Proving the ground-state spin of a square-planar d⁷ complex as the hopping varies

The cluster has seven orbitals and 11 electrons, with model parameters in eV:
- ion A: orbitals xz, yz, xy, z² and x²−y² at ε = −12, with x²−y² raised by 0.5; U = 3, J = 0.5
- ligand L: orbitals z² and x²−y² at ε = 0; no interaction
Each atom has Σ εᵢnᵢ + U Σ nᵢ↑nᵢ↓, plus Kanamori's (U − 5J/2)nᵢnⱼ − 2J Sᵢ·Sⱼ + J(c†ᵢ↑c†ᵢ↓cⱼ↓cⱼ↑ + h.c.) for each pair of its orbitals. The hopping −t Σσ (c†ᵢσ cⱼσ + h.c.) has t = 1 for A(z²)–L(z²); t = 1.7 for A(x²−y²)–L(x²−y²). Ligand orbitals are named after the d orbitals whose symmetry they share.

Let H(λ) be this Hamiltonian with every hopping multiplied by λ. E(S) is the finite model's lowest energy with 11 electrons and total spin S. Which spin is lowest at each point of 0.6 ≤ λ ≤ 1.2?

Lower bounds are rounded down, intervals where the spin is proved are rounded inwards, and those that contain a crossing outwards. Percentages come from the printed intervals.

Values on a grid prove nothing in between, but each E is a minimum of functions linear in λ, and so is concave. It therefore lies above the chord through any two lower bounds, between their points, and below the straight line ⟨H(λ)⟩ of any one trial state, whose slope is that state's hopping energy per unit λ. The lower bounds below come from verified Cholesky factorizations (the numbers of multiplets are 112 for S = 1/2 and 35 for S = 3/2; 0.09 s in all), and the lines from the lowest state at each point, rounded upwards.

λ | E(1/2) ≥ | line above E(1/2) | E(3/2) ≥ | line above E(3/2)
0.6 | −45.0732 | −43.2203 − 3.0879λ | −45.5205 | −44.5942 − 1.5436λ
0.888 | −46.0205 | −42.9493 − 3.4585λ | −46.0209 | −44.3327 − 1.9009λ
0.9 | −46.0621 | −42.9387 − 3.4703λ | −46.0437 | −44.3225 − 1.9123λ
1.2 | −47.1410 | −42.6946 − 3.7052λ | −46.6534 | −44.0919 − 2.1344λ

The lines above E(1/2) from λ = 0.9 and 1.2 meet at λ ≈ 1.03917, at a height of −46.5449. The rival chord, under E(3/2), is at −46.3265 there and clears both ends too, so S = 1/2 on that whole interval. Between λ = 1.2 and 0.9, the chord under E(3/2) minus the line −42.6946 − 3.7052λ above E(1/2) goes from 0.48744 to −0.01442, which gives S = 1/2 from 1.2 down to 0.909. The points were chosen one at a time, each near the middle of a long stretch that was still open. Using every interval's chords and the lines from its two ends, they decide this much:

point added | proved | share of the range left open
0.6 and 1.2 | S = 3/2 on (0.6, 0.835); S = 1/2 on (0.932, 1.2) | 16%
0.9 | S = 3/2 on (0.6, 0.8866); S = 1/2 on (0.8895, 1.2) | 0.48%
0.888 | S = 3/2 on (0.6, 0.88812); S = 1/2 on (0.8883, 1.2) | 0.030%

The quartet and the doublet cross somewhere in 0.88812 ≤ λ ≤ 0.88830. At λ = 0.888 their lines' slopes are −1.9009 and −3.4585, so raising λ favours the doublet.